A lower bound worked in full for the maleimide radical anion (C₄H₃NO₂⁻), (3e, 3o)

The model geometry is planar C2v, with these bond lengths in Å: C1–O1, C4–O2 1.25; C1–C2, C3–C4 1.42; C1–N, C4–N 1.39; C2–C3 1.38; C2–H1, C3–H2 1.08; N–H3 1.01. Angles: C4–N–C1 112°, O1–C1–N 123°, H1–C2–C1 124°. H is the Coulomb Hamiltonian of 3 electrons in the 3 natural orbitals of a ²A₂ CASSCF/6-31G solution, with 24 inner orbitals (12 a₁, 1 a₂, 2 b₁, 9 b₂) kept full.

Orbitals (C2v labels; main atomic weights; outer means beyond the valence shells):
1 (b₁): π on N; N 2p 83%
2 (a₂): mixed π; C2/C3 2p 48%, C1/C4 2p 27%
3 (b₁): partly outer N p

With E_pq = Σ_σ a†_pσ a_qσ, and leaving out the constant energy of the nuclei and inner orbitals, H = Σ h_pq E_pq + ½ Σ (pq|rs)(E_pq E_rs − δ_qr E_ps). The integrals below, rounded to whole millihartrees (mEh), define this finite model, whose lower bounds say nothing about the continuum. Those not related to them by permutation symmetry are zero.
h₁₁ = −1075, h₂₂ = −538, h₃₃ = −332, h₁₃ = 176
(11|11) = 557, (22|22) = 305, (33|33) = 472, (11|22) = 249, (11|33) = 496, (22|33) = 262
(12|12) = 12, (13|13) = 131, (23|23) = 26
(11|13) = −170, (12|23) = 17, (13|22) = 4, (13|33) = −149

Enclose its lowest doublet energy E by a trial state and a certificate short enough to check.

Energy bounds are rounded outwards (lower ones down, upper ones up), and floors on eigenvalues and the certificate's constant are rounded down. Gaps come from the printed energies.

The determinant Φ with occupations |210⟩ has E₀ = 2h₁₁ + h₂₂ + (11|11) + 2(11|22) − (12|12) = −1645. These orthogonal functions have its spin:
E₃₁²Φ/2, with coupling to Φ (13|13) = 131, lies −2h₁₁ + 2h₃₃ − (11|11) + (33|33) − 2(11|22) + 2(22|33) + (12|12) − (23|23) = 1413 above it
E₂₁E₃₂Φ, with squared norm 2 and coupling to Φ −h₁₃ − (11|13) + 2(12|23) − (13|22) = 24
On Φ and these, H − E₀ has the lower triangle [0; 131, 1413; 24, −48, 1281]. The coefficients 1, −0.09, −0.02 give E ≤ −1645 − 12.7551/1.0089 ≤ −1657.64. Full CI, which is numerically exact, gives E ≤ −1657.887, so the correlation energy E₀ − E is 12.887 mEh.

On 3 electrons, H is a sum over pairs of K = (h + h′)/2 + v, where h and h′ act on the pair's two electrons and v is their repulsion. A doublet has on average 1.5 singlet and 1.5 triplet pairs. Each costs at least K's lowest eigenvalue for its spin (the D condition). The normalized pair 11 has 2×(−1075)/2 + 557 = −518.0, and 12 has (−1075 − 538)/2 + 249 ± 12. Here are K's blocks, as rounded lower triangles, each with a floor on its eigenvalues that was proved by exact elimination.
Singlet 11, 13, 22, 33: [−518.0; −116.0, −76.5; 12.0, 24.0, −233.0; 131.0, −86.3, 26.0, 140.0] ≥ −563.9
Singlet 12, 23: [−545.5; 109.0, −147.0] ≥ −573.4
Triplet 12, 23: [−569.5; −75.0, −199.0] ≥ −584.2
Triplet 13: −338.5
So E ≥ −1.5×573.4 − 1.5×584.2 = −1736.4, a gap of 609% of the correlation energy.

Holes give the Q condition. The full shell has the Fock elements F₁₁ = −1075 + 557 + 2×249 − 12 + 2×496 − 131 = 829, F₂₂ = −538 + 305 + 2×249 − 12 + 2×262 − 26 = 751, F₃₃ = −332 + 472 + 2×496 − 131 + 2×262 − 26 = 1499 and F₁₃ = −152, and the energy tr(h + F) = 1134. Its 3 holes have −F for h and the same repulsion, and form 1.5 singlet and 1.5 triplet pairs.
Singlet 11, 13, 22, 33: [−272.0; −132.9, −537.0; 12.0, 24.0, −446.0; 131.0, −103.2, 26.0, −1027.0] ≥ −1063.1
Singlet 12, 23: [−529.0; 97.0, −837.0] ≥ −865.1
Triplet 12, 23: [−553.0; −63.0, −889.0] ≥ −900.5
Triplet 13: −799.0
So E ≥ 1134 − 1.5×1063.1 − 1.5×900.5 = −1811.4, a gap of 1191%.

Subtracting squares first does better. Let γ_pq = ⟨E_pq⟩ and Γ_pq,rs = Σ_στ ⟨a†_pσ a†_qτ a_sτ a_rσ⟩ = Γ_qp,sr = Γ_rs,pq in a real state, so that ⟨H⟩ = Σ h_pq γ_pq + ½ Σ (pr|qs) Γ_pq,rs. ‖B‖² is ⟨B†B⟩ summed over any spin components, P†_pq = a†_p↑a†_q↓ + a†_q↑a†_p↓ (one term if p = q), and σ_pq = a†_p σ a_q with Pauli's matrices.
s₁ = ‖P†₂₂ + 0.04P†₁₁‖² = 1.0016 − 0.0016γ₁₁ − γ₂₂ + 0.0008Γ₁₁,₁₁ + 0.5Γ₂₂,₂₂ + 0.04Γ₁₁,₂₂
s₂ = ‖P†₁₃ − 0.61P†₁₁ − 0.05P†₃₃‖² = 2.3746 − 1.3721γ₁₁ − 1.0025γ₃₃ + 1.32γ₁₃ + 0.18605Γ₁₁,₁₁ + Γ₁₃,₁₃ + Γ₁₃,₃₁ + 0.00125Γ₃₃,₃₃ − 1.22Γ₁₁,₁₃ + 0.0305Γ₁₁,₃₃ − 0.1Γ₁₃,₃₃
s₃ = ‖σ₁₃ + 0.17σ₃₃ − 0.09σ₃₁ − 0.04σ₂₂‖² = 0.0243γ₁₁ + 0.0048γ₂₂ + 3.0867γ₃₃ − 0.0918γ₁₃ − 2.0162Γ₁₃,₁₃ − 1.0081Γ₁₃,₃₁ − 0.0048Γ₂₂,₂₂ + 0.0136Γ₂₃,₂₃ + 0.0272Γ₂₃,₃₂ − 0.0867Γ₃₃,₃₃ + 0.54Γ₁₁,₃₃ + 0.1456Γ₁₂,₂₃ + 0.0728Γ₁₂,₃₂ − 0.9282Γ₁₃,₃₃

In ⟨H⟩ − 213.1s₁ − 264.2s₂ − 208.2s₃, these coefficients change:
constant: −1.0016×213.1 − 2.3746×264.2 ≥ −840.82
γ₁₁: −1075 + 0.0016×213.1 + 1.3721×264.2 − 0.0243×208.2 ≈ −717.21
γ₂₂: −538 + 213.1 − 0.0048×208.2 ≈ −325.9
γ₃₃: −332 + 1.0025×264.2 − 3.0867×208.2 ≈ −709.79
γ₁₃: 352 − 1.32×264.2 + 0.0918×208.2 ≈ 22.37
Γ₁₁,₁₁: 278.5 − 0.0008×213.1 − 0.18605×264.2 ≈ 229.18
Γ₁₃,₁₃: 496 − 264.2 + 2.0162×208.2 ≈ 651.57
Γ₁₃,₃₁: 131 − 264.2 + 1.0081×208.2 ≈ 76.69
Γ₂₂,₂₂: 152.5 − 0.5×213.1 + 0.0048×208.2 ≈ 46.95
Γ₂₃,₂₃: 262 − 0.0136×208.2 ≈ 259.17
Γ₂₃,₃₂: 26 − 0.0272×208.2 ≈ 20.34
Γ₃₃,₃₃: 236 − 0.00125×264.2 + 0.0867×208.2 ≈ 253.72
Γ₁₁,₁₃: −340 + 1.22×264.2 ≈ −17.68
Γ₁₁,₂₂: 12 − 0.04×213.1 ≈ 3.48
Γ₁₁,₃₃: 131 − 0.0305×264.2 − 0.54×208.2 ≈ 10.51
Γ₁₂,₂₃: 34 − 0.1456×208.2 ≈ 3.69
Γ₁₂,₃₂: 8 − 0.0728×208.2 ≈ −7.16
Γ₁₃,₃₃: −298 + 0.1×264.2 + 0.9282×208.2 ≈ −78.33
Sharing each, unrounded, among its equal moments gives new integrals, and a new K.
Singlet 11, 13, 22, 33: [−258.86; −4.59, 14.76; 3.48, 24.04, −232.00; 10.51, −47.48, 26.00, −202.35] ≥ −261.20
Singlet 12, 23: [−260.55; 3.86, −238.34] ≥ −261.21
Triplet 12, 23: [−284.55; −0.17, −279.01] ≥ −284.56
Triplet 13: at least −138.62
So E ≥ −840.82 − 1.5×261.21 − 1.5×284.56 ≥ −1659.48, a gap of 12%, and with the short trial state −1659.48 ≤ E ≤ −1657.64.

What each square buys, with the weights optimized afresh each time:
square | E ≥ with those up to it | E ≥ with all but it
s₁ | −1726.7 | −1733.2
s₂ | −1670.4 | −1726.7
s₃ | −1659.5 | −1670.4

A semidefinite program over all squares of aa, a†a† and a†a (DQG) certifies −1658.223 (a gap of 2.6%, in 0.01 s). Adding T1 and T2′, the sums of two squares of cubic operators whose three-electron terms cancel, gives −1657.888 (exact but for rounding).